A lower bound worked in full for NSO⁻, (4e, 3o)

The model geometry is Cs, with these bond lengths in Å: N–S 1.49; S–O 1.52. Angle: O–S–N 123°. H is the Coulomb Hamiltonian of 4 electrons in the 3 natural orbitals of a ¹A′ CASSCF/def2-SVP solution, with 14 inner orbitals (13 a′, 1 a″) kept full.

Orbitals (Cs labels; main atomic weights):
1 (a″): π(S–O); O 2p 69%, S 3p 30%
2 (a″): mixed π; N 2p 48%, S 3p 32%
3 (a″): π*(N–S, S–O); N 2p 50%, S 3p 38%

With E_pq = Σ_σ a†_pσ a_qσ, and leaving out the constant energy of the nuclei and inner orbitals, H = Σ h_pq E_pq + ½ Σ (pq|rs)(E_pq E_rs − δ_qr E_ps). The integrals below, rounded to whole millihartrees (mEh), define this finite model, whose lower bounds say nothing about the continuum. Those not related to them by permutation symmetry are zero.
h₁₁ = −1434, h₂₂ = −1169, h₃₃ = −935, h₁₂ = −14, h₁₃ = −37, h₂₃ = −90
(11|11) = 546, (22|22) = 419, (33|33) = 444, (11|22) = 332, (11|33) = 329, (22|33) = 421
(12|12) = 77, (13|13) = 60, (23|23) = 136
(11|12) = 97, (11|13) = 64, (11|23) = 98, (12|13) = 62, (12|22) = −27, (12|23) = 33, (12|33) = −30, (13|22) = −3, (13|23) = −3, (13|33) = −9, (22|23) = −53, (23|33) = −67

Enclose its lowest singlet energy E by a trial state and a certificate short enough to check.

Energy bounds are rounded outwards (lower ones down, upper ones up), and floors on eigenvalues are rounded down. Gaps come from the printed energies.

The determinant Φ with occupations |220⟩ has E₀ = 2h₁₁ + 2h₂₂ + (11|11) + (22|22) + 4(11|22) − 2(12|12) = −3067. These orthogonal functions have its spin:
E₃₂²Φ/2, with coupling to Φ (23|23) = 136, lies −2h₂₂ + 2h₃₃ − (22|22) + (33|33) − 4(11|22) + 4(11|33) + 2(12|12) − 2(13|13) = 515 above it
E₃₁²Φ/2, with coupling to Φ (13|13) = 60, lies −2h₁₁ + 2h₃₃ − (11|11) + (33|33) − 4(11|22) + 4(22|33) + 2(12|12) − 2(23|23) = 1134 above it
On Φ and these, H − E₀ has the lower triangle [0; 136, 515; 60, 77, 1134]. The coefficients 1, −0.24, −0.04 give E ≤ −3067 − 37.1232/1.0592 ≤ −3102.04. Full CI, which is numerically exact, gives E ≤ −3102.087, so the correlation energy E₀ − E is 35.087 mEh.

On 4 electrons, H is a sum over pairs of K = (h + h′)/3 + v, where h and h′ act on the pair's two electrons and v is their repulsion. A singlet has on average 3 singlet and 3 triplet pairs. Each costs at least K's lowest eigenvalue for its spin (the D condition). The normalized pair 11 has 2×(−1434)/3 + 546 = −410.0, and 12 has (−1434 − 1169)/3 + 332 ± 77. Here are K's blocks, as rounded lower triangles, each with a floor on its eigenvalues that was proved by exact elimination.
Singlet 11, 12, 13, 22, 23, 33: [−410.0; 130.6, −458.7; 73.1, 130.0, −400.7; 77.0, −44.8, 46.7, −360.3; 87.7, 17.7, −37.7, −117.4, −144.3; 60.0, −4.2, −30.2, 136.0, −137.2, −179.3] ≥ −628.2
Triplet 12, 13, 23: [−612.7; 6.0, −520.7; 48.3, −31.7, −416.3] ≥ −625.7
So E ≥ −3×628.2 − 3×625.7 = −3761.7, a gap of 1880% of the correlation energy.

Holes give the Q condition. The full shell has the Fock elements F₁₁ = −1434 + 546 + 2×332 − 77 + 2×329 − 60 = 297, F₂₂ = −1169 + 419 + 2×332 − 77 + 2×421 − 136 = 543, F₃₃ = −935 + 444 + 2×329 − 60 + 2×421 − 136 = 813, F₁₂ = −1, F₁₃ = −21 and F₂₃ = −76, and the energy tr(h + F) = −1885. Its 2 holes have −F for h and the same repulsion, and form one singlet pair.
Singlet 11, 12, 13, 22, 23, 33: [−48.00; 138.59, −431.00; 120.21, 236.00, −721.00; 77.00, −36.77, 46.67, −667.00; 87.68, 51.00, −32.00, 32.53, −799.00; 60.00, −4.24, 16.97, 136.00, 12.73, −1182.00] ≥ −1217.09
So E ≥ −1885 − 1217.09 = −3102.09, which is exact but for rounding, since any state of one pair is allowed.